Confining the equilibrium size of ¹A₁′ in two electrons on charges 3/2, 1/3, 1/3 and 1/3 (centred triangle)

Two electrons move in the continuum around fixed point charges: X(2), X(3) and X(4) form an equilateral triangle, at a distance R from X(1) at its centre. In atomic units Ĥ = h₁ + h₂ + 1/r₁₂ + C/R, with h = −∇²/2 − (3/2)/r_X(1) − (1/3)/r_X(2) − (1/3)/r_X(3) − (1/3)/r_X(4). Here C/R is the centres' exact repulsion, so C is 3·(1/2)/1 + 3·(1/9)/1.732 ≈ 1.692. The point group is D3h, with X(1) at (0, 0, 0)R, X(2) at (1.00, 0, 0)R, X(3) at (−0.50, 0.87, 0)R and X(4) at (−0.50, −0.87, 0)R. E(R) is the lowest level in ¹A₁′ (totally symmetric). Where is its minimum, with the shape held fixed?

Bounds are rounded outwards (lower ones down, upper ones up), C is rounded down in the bound for small R, and each chord's constant term comes from its rounded slope. Gaps and the percentage come from the printed numbers, and the gaps are rounded up.

At each size, h is replaced by certified lower bounds on its levels, and 1/r₁₂ by the smaller (Q r₁₂ Q)⁻¹ on a set Q of orbital pairs. That is Bazley's lower bound on E, and it also gives a ρ below the next level. A normalized ψ of K correlated Gaussians gives the upper bound λ, with residual r = (Ĥ − λ)ψ. For a shift c that makes Ĥ + c positive, (Ĥ − E)(Ĥ − ρ)/(Ĥ + c) ≥ 0. This weighted form of Temple's inequality puts E within the gap μ(ρ + c)/(ρ − λ) of λ, for a certified μ ≥ ⟨r|(Ĥ + c)⁻¹|r⟩, rounded up far enough to cover the rounding of λ. An uncertified scan with a small basis locates the well and guides the choice of sizes. At R = 1.92, where ρ = −1.022 and c = 5.919:

K | λ | weighted gap
8 | −1.5870 | 0.00761·4.897/0.5650 ≤ 0.0660
16 | −1.58996 | 0.00111·4.897/0.56796 ≤ 0.00958
32 | −1.59034 | 0.000119·4.897/0.56834 ≤ 0.00103
64 | −1.5903906 | 7.78×10⁻⁶·4.897/0.5683906 ≤ 0.0000671
128 | −1.59039319 | 6.19×10⁻⁷·4.897/0.56839319 ≤ 0.00000534

The well's lowest upper bound is U = −1.59039319, at R = 1.92. Other sizes, each with its own c, can do with fewer Gaussians where they lie well above that:

R | Bazley | ρ | K | λ | weighted gap | best lower bound L | seconds
0.8 | −1.2883 | −0.334 | 8 | −1.2490 | 0.00832·5.751/0.9150 ≤ 0.0523 | −1.2883 | 6.0
1.3 | −1.5763 | −0.819 | 32 | −1.546239 | 0.000108·5.08/0.727239 ≤ 0.000755 | −1.546994 | 9.6
1.6 | −1.6116 | −0.942 | 32 | −1.582563 | 0.000119·5.001/0.640563 ≤ 0.000930 | −1.583493 | 11
1.75 | −1.6177 | −0.983 | 64 | −1.5886028 | 8.16×10⁻⁶·4.85/0.6056028 ≤ 0.0000654 | −1.5886682 | 17
1.83 | −1.6195 | −1.003 | 128 | −1.58996074 | 8.11×10⁻⁷·4.873/0.58696074 ≤ 0.00000674 | −1.58996748 | 54
1.87 | −1.6199 | −1.011 | 128 | −1.59027832 | 5.44×10⁻⁷·4.884/0.57927832 ≤ 0.00000459 | −1.59028291 | 51
1.89 | −1.6203 | −1.016 | 128 | −1.59035951 | 5.78×10⁻⁷·4.889/0.57435951 ≤ 0.00000492 | −1.59036443 | 57
1.9 | −1.6202 | −1.018 | 128 | −1.59038210 | 6.23×10⁻⁷·4.892/0.57238210 ≤ 0.00000533 | −1.59038743 | 52
1.92 | −1.6203 | −1.022 | 128 | −1.59039319 | 6.19×10⁻⁷·4.897/0.56839319 ≤ 0.00000534 | −1.59039853 | 53
1.93 | −1.6204 | −1.024 | 128 | −1.59038238 | 6.25×10⁻⁷·4.9/0.56638238 ≤ 0.00000541 | −1.59038779 | 50
1.94 | −1.6204 | −1.026 | 128 | −1.59036112 | 7.05×10⁻⁷·4.902/0.56436112 ≤ 0.00000613 | −1.59036725 | 50
1.96 | −1.6205 | −1.030 | 128 | −1.59028867 | 5.16×10⁻⁷·4.907/0.56028867 ≤ 0.00000452 | −1.59029319 | 54
2 | −1.6205 | −1.037 | 128 | −1.59003223 | 6.28×10⁻⁷·4.917/0.55303223 ≤ 0.00000559 | −1.59003782 | 51
2.08 | −1.6198 | −1.051 | 64 | −1.5891337 | 7.66×10⁻⁶·4.936/0.5381337 ≤ 0.0000703 | −1.5892040 | 17
2.23 | −1.6181 | −1.075 | 64 | −1.5864290 | 9.25×10⁻⁶·4.767/0.5114290 ≤ 0.0000863 | −1.5865153 | 16
2.5 | −1.6128 | −1.109 | 32 | −1.57964 | 0.000108·4.815/0.47064 ≤ 0.00111 | −1.58075 | 9.6
3 | −1.6014 | −1.145 | 32 | −1.56562 | 9.94×10⁻⁵·4.891/0.42062 ≤ 0.00116 | −1.56678 | 8.4
3.9 | −1.5826 | −1.199 | 32 | −1.54436 | 8.25×10⁻⁵·4.968/0.34536 ≤ 0.00119 | −1.54555 | 8.6
5.5 | −1.5534 | −1.234 | 32 | −1.521359 | 4.53×10⁻⁵·5.059/0.287359 ≤ 0.000798 | −1.522157 | 7.8
8 | −1.5372 | −1.254 | 32 | −1.503732 | 2.89×10⁻⁵·5.135/0.249732 ≤ 0.000595 | −1.504327 | 8.2

Scaling lengths by R turns R²Ĥ into a kinetic energy plus R times a fixed potential, so R²E is concave and lies above its chords. Between sizes a and b, R²(E − U) is therefore at least its own chord less |U|(R − a)(b − R). Give each size with L > U the reach w = R√((L − U)/|U|), rounded down. By Cauchy–Schwarz, E stays above U between two sizes whose reaches add up to more than the step between them:

R | L − U | w | w + next w, against the step
0.8 | 0.30209319 | 0.348 | 0.562 > 0.5
1.3 | 0.04339919 | 0.214 | 0.319 > 0.3
1.6 | 0.00690019 | 0.105 | 0.1626 > 0.15
1.75 | 0.00172499 | 0.0576 | 0.0875 > 0.08
1.83 | 0.00042571 | 0.0299 | 0.0454 > 0.04
1.87 | 0.00011028 | 0.0155 | 0.02353 > 0.02
1.89 | 0.00002876 | 0.00803 | 0.01164 > 0.01
1.9 | 0.00000576 | 0.00361 | —
1.92 | −0.00000534 | no reach | —
1.93 | 0.00000540 | 0.00355 | 0.01138 > 0.01
1.94 | 0.00002594 | 0.00783 | 0.02333 > 0.02
1.96 | 0.00010000 | 0.0155 | 0.0453 > 0.04
2 | 0.00035537 | 0.0298 | 0.0866 > 0.08
2.08 | 0.00118919 | 0.0568 | 0.1668 > 0.15
2.23 | 0.00387789 | 0.11 | 0.304 > 0.27
2.5 | 0.00964319 | 0.194 | 0.559 > 0.5
3 | 0.02361319 | 0.365 | 1.019 > 0.9
3.9 | 0.04484319 | 0.654 | 1.784 > 1.6
5.5 | 0.06823619 | 1.13 | 2.99 > 2.5
8 | 0.08606619 | 1.86 | —

For small R, uniting the centres and dropping the electrons' repulsion (1s², charge 5/2) gives E ≥ −6.25 + 1.6924/R, which is at least −0.61 up to R = 0.3. Its reach there is 0.235, and 0.583 > 0.5 joins it to R = 0.8. Over R ≤ 8, then, E is lowest between R = 1.9 and 1.93 (±0.78%), which proves a local minimum. The chords there, rounded down to R²E ≥ 5.80562066 − 6.07732594R and 5.88569975 − 6.11903380R, keep E above −1.5904368 and −1.5904046, so that minimum is in [−1.5904368, −1.59039319]. Reaching R = 8 from there costs at least 0.08606619. Bazley's bounds alone first exceed U at R = 1.3 and 3.9, going outwards.